Bounds on the magnetization of the t–J model on a branched chain with five sites per cell at n = 7/10

Spin-½ electrons move on an infinite one-dimensional lattice with sites A, B, C, D and E in each cell, and the operators c are projected so that no site is doubly occupied. Each cell's bonds, with the far end's cell offset in brackets, are of three types:
  α: A–D, B–E
  β: B–C, C–D(1)
  γ: B–D
Coordination numbers are 1 for A and E, 3 for B and D, and 2 for C.

  H = Σ_bonds [−t T_ij + J(S_i·S_j − (1/4) n_i n_j)],

with T_ij = Σ_σ (c†_iσ c_jσ + h.c.), n_i = n_i↑ + n_i↓ and S_i the spin at i. Here t = 1 and J = 1. There are n = 7/10 electrons per site, or 7/2 per cell. Let m be twice the total Sᶻ per site, and e(m) the lowest energy per site at that m. How large can m be in a ground state, with and without a field term −b m?

Bounds are rounded outwards (lower ones down, upper ones up). Percentages come from the printed numbers, and the percentage of saturation is rounded up.

Lower bounds come from Anderson's argument. In a symmetry-averaged state equivalent terms have equal means, so one cell of H − μ Σ n_i − 2bSᶻ has the same mean as any cluster operator h with the same total coefficient for each type of term. That mean is at least the lowest level of h over all particle numbers. The equivalent sites are A ~ E and B ~ D. The coefficients are optimized on the sites B0 C0 D0 E0 D1, and then on B0 C0 D0 E0 A1 B1 C1 D1 E1, there with T_ij and S_i·S_j allowed on further pairs, in 8 s a point. Sites are named by position, so B1 is site B of cell 1. Upper bounds are from matrix-product states of bond dimension up to 56. The gap between the two is given relative to the energy 0.6573 that the lowest trial state gains over uncorrelated sites, filled at random. These have energy −0.1225.

At m = 1/10, with sites numbered from 1 as listed, the coefficients on five sites, at μ = 0.22 and b = 0.1, round to
  h = −2 T_14 − 1.45 T_12 − 0.55 T_25 − T_13 + 2 S_1·S_4 + 1.76 S_1·S_2 + 0.24 S_2·S_5 + S_1·S_3 − 0.5 n_1 n_4 − 0.07 n_1 n_2 − 0.43 n_2 n_5 − 0.25 n_1 n_3 − 0.44 n_4 − 0.46 n_1 − 0.16 n_3 + 0.18 n_5 − 0.22 n_2 − 0.4 Sᶻ_4 − 0.46 Sᶻ_1 − 0.02 Sᶻ_3 + 0.08 Sᶻ_5 − 0.2 Sᶻ_2.
With 0, 1, 2, … electrons the lowest levels are about 0.00, −3.27, −4.64, −4.919, −4.924, −4.64. The proved minimum gives e ≥ [−4.9236 + 0.22 × 3.5 + 0.1 × 0.5]/5 ≥ −0.8208. A separate certificate, not shown, has less rounded coefficients, and its own minimum over all particle numbers gives −0.8198.

At m = 1/2, the coefficients on five sites, at μ = −0.17 and b = 0.55, round to
  h = −2 T_14 − 1.58 T_12 − 0.42 T_25 − T_13 + 2 S_1·S_4 + 1.97 S_1·S_2 + 0.03 S_2·S_5 + S_1·S_3 − 0.5 n_1 n_4 − 0.3 n_1 n_2 − 0.2 n_2 n_5 − 0.25 n_1 n_3 + 0.34 n_4 + 0.09 n_1 + 0.29 n_3 − 0.04 n_5 + 0.17 n_2 − 2.2 Sᶻ_4 − 1.54 Sᶻ_1 − 0.66 Sᶻ_3 − 1.1 Sᶻ_2.
The levels are about 0.00, −3.37, −4.02, −4.202, −4.200, −3.79. The proved minimum gives e ≥ [−4.2023 − 0.17 × 3.5 + 0.55 × 2.5]/5 ≥ −0.6845. A separate certificate with less rounded coefficients gives −0.6840.

The table's other lower bounds, including all those on 9 sites, come from separate certificates that are not shown. Unless stated otherwise, what follows uses the better lower bound in each row. Full polarization is m = 7/10. Each certificate holds at every m, as a line of slope b below e(m).
m | lower bound, 5 sites | lower bound, 9 sites | upper bound | gap | the better bound's line
0 | −0.8250 | −0.7875 | −0.7798 | 1.2% | −0.7875
1/10 | −0.8198 | −0.7874 | −0.7794 | 1.2% | −0.7881 + 0.007m
3/10 | −0.7795 | −0.7441 | −0.7318 | 1.9% | −0.8467 + 0.342m
1/2 | −0.6840 | −0.6641 | −0.6569 | 1.1% | −0.9471 + 0.566m
7/10 | −0.5571 | −0.5228 | −0.5140 | 1.3% | –
At full polarization any large enough b will do, so no line is listed.

Without a field, no line may lie above a trial energy at the ground state's m. Here the state with m = 0 reaches −0.7798, so m ≤ (−0.7798 + 0.8467)/0.342 ≤ 0.20. That is 29% of saturation at most. By convexity and spin reversal e(0) is the minimum, so full polarization costs at least −0.5228 + 0.7798 = 0.257 and at most −0.5140 + 0.7875 = 0.2735 per site. To beat the state with m = 1/2, saturation needs b ≥ (−0.5228 + 0.6569)/0.2 ≥ 0.670.

In a field, m minimizes e − bm. A line a + sm and a trial value Φ of e − bm then require a + (s − b)m ≤ Φ.
  At b = 0.12 the state with m = 1/10 reaches −0.7914, so m ≥ (−0.7914 + 0.7875)/(0 − 0.12) ≥ 0.03 and m ≤ (−0.7914 + 0.8467)/(0.342 − 0.12) ≤ 0.25.
  At b = 0.22 the state with m = 1/10 reaches −0.8014, so m ≥ (−0.8014 + 0.7875)/(0 − 0.22) ≥ 0.06 and m ≤ (−0.8014 + 0.8467)/(0.342 − 0.22) ≤ 0.38.
  At b = 0.34 the state with m = 3/10 reaches −0.8338, so m ≥ (−0.8338 + 0.7881)/(0.007 − 0.34) ≥ 0.13 and m ≤ (−0.8338 + 0.9471)/(0.566 − 0.34) ≤ 0.51.
  At b = 0.46 the state with m = 1/2 reaches −0.8869, so m ≥ (−0.8869 + 0.8467)/(0.342 − 0.46) ≥ 0.34 and m ≤ (−0.8869 + 0.9471)/(0.566 − 0.46) ≤ 0.57.

Convexity also brackets the field that holds a given m between chords (lower limits under 0.01 are left out):
  m = 1/10: b ≤ (−0.7318 + 0.7874)/0.2 ≤ 0.28
  m = 3/10: b ≥ (−0.7441 + 0.7794)/0.2 ≥ 0.17 and b ≤ (−0.6569 + 0.7441)/0.2 ≤ 0.44
  m = 1/2: b ≥ (−0.6641 + 0.7318)/0.2 ≥ 0.33 and b ≤ (−0.5140 + 0.6641)/0.2 ≤ 0.76